Model of an ion on its carrier and first blue sideband with a Kerr term: bounds on ⟨a†a⟩

A doublet (σz = ±1, σ₊ = σ₋† = |↑⟩⟨↓|) couples to an untruncated oscillator a. In units of a's quantum,
H = a†a + 0.1σz + 0.1a†²a² + (σ₊ + σ₋) + 0.2(a†σ₊ + aσ₋).
Enclose ⟨a†a⟩ in the lowest of the states that H connects to |0,↑⟩ (no quanta).

Bounds are rounded outwards (lower ones down, upper ones up), and pivots are rounded down. Widths come from the printed numbers.

aσ₋ annihilates |0,↑⟩, and σ₋ and a†σ₊ alternately generate |0,↑⟩, |0,↓⟩, |1,↑⟩, |1,↓⟩, |2,↑⟩, …. In this chain d(n) = ⟨n|H|n⟩ and β(n) = ⟨n−1|H|n⟩², counting sites from 0.
|j,↑⟩: d(2j) = 0.1j² + 0.9j + 0.1, β(2j) = 0.04j.
|j,↓⟩: d(2j+1) = 0.1j² + 0.9j − 0.1, β(2j+1) = 1.
Thus d = 0.1, −0.1, 1.1, 0.9, 2.3, 2.1, 3.7, 3.5, … and β = 0, 1, 0.04, 1, 0.08, 1, 0.12, 1, ….

The lowest state is a trial state for H + εa†a, whose lowest level therefore obeys E(ε) ≤ E(0) + ε⟨a†a⟩. So E(0) is needed from above, and E(±ε) from below. The state ψ = (45, −50, 6, −3) has Σψ² = 4570 and Σdψ² = 202.5 − 250 + 39.6 + 8.1 = 0.2, and the links subtract 2(2250√1 + 300√0.04 + 18√1) ≥ 4656, so ⟨H⟩ ≤ (0.2 − 4656)/4570 ≤ −1.0187. Its own value of a†a, (36 + 9)/4570 ≈ 0.00985, is no bound.

For ε = 0.05, d(2j) = 0.1j² + 0.95j + 0.1 and d(2j+1) = 0.1j² + 0.95j − 0.1. For any weight q > 0, a link can lower the energy by at most qψ(n)² + (β/q)ψ(n−1)², by a completed square. So H ≥ diag R, with R(n) = d(n) − q(n) − β(n+1)/q(n+1) and q(0) = 0. The weights q(2j) = 1.25j and q(2j+1) = 1.25 give
R(2j) = 0.1j² + 0.95j + 0.1 − 1.25j − 0.8 = 0.1j² − 0.3j − 0.7,
R(2j+1) = 0.1j² + 0.95j − 0.1 − 1.25 − 0.032 = 0.1j² + 0.95j − 1.382.
Beyond site 4, R(n) ≥ R(6) = −0.7 ≥ x = −1.0185, so there the pivots of H − x, eliminated inwards by p(n) = d(n) − x − β(n+1)/p(n+1), are at least q(n). From q(5) = 1.25, rounding down:
p(4): 3.4185 − 1/1.25 → 2.6185
p(3): 1.9685 − 0.08/2.6185 → 1.9379
p(2): 2.1685 − 1/1.9379 → 1.6524
p(1): 0.9185 − 0.04/1.6524 → 0.8942
p(0): 1.1185 − 1/0.8942 → 0.0001
All are positive, so E(0.05) ≥ −1.0185.

For ε = −0.05, d(2j) = 0.1j² + 0.85j + 0.1 and d(2j+1) = 0.1j² + 0.85j − 0.1. The same q gives R(2j) = 0.1j² − 0.4j − 0.7 and R(2j+1) = 0.1j² + 0.85j − 1.382. Beyond site 4, R(n) ≥ R(6) = −1 ≥ x = −1.0196, and from q(5) = 1.25:
p(4): 3.2196 − 1/1.25 → 2.4196
p(3): 1.8696 − 0.08/2.4196 → 1.8365
p(2): 2.0696 − 1/1.8365 → 1.525
p(1): 0.9196 − 0.04/1.525 → 0.8933
p(0): 1.1196 − 1/0.8933 → 0.0001
So E(−0.05) ≥ −1.0196.

Hence ⟨a†a⟩ ≥ (−1.0185 + 1.0187)/0.05 = 0.004 and ⟨a†a⟩ ≤ (−1.0187 + 1.0196)/0.05 = 0.018. With more digits in the energies, and ⟨a†a⟩ ≈ 0.0112 as the scale:
last site kept | ε | lower | upper | width/⟨a†a⟩
2 | ±0.1 | −0.06 | 1.85 | 171
2 | ±0.01 | −0.62 | 0.65 | 113
2 | ±0.001 | −6.3 | 6.4 | 1134
4 | ±0.1 | 0.01 | 1.32 | 117
4 | ±0.01 | 0.0092 | 0.0132 | 0.36
4 | ±0.001 | −0.008 | 0.030 | 3.4
7 | ±0.1 | 0.0102 | 0.0124 | 0.20
7 | ±0.01 | 0.01106 | 0.01128 | 0.020
7 | ±0.001 | 0.011159 | 0.011180 | 0.0019

The curvature −E″(0) ≈ 0.020 adds about 0.020|ε| to the width at small ε, while errors in the energies are divided by |ε|. From the row with last site 7 and ε = ±0.001, 0.011159 ≤ ⟨a†a⟩ ≤ 0.011180.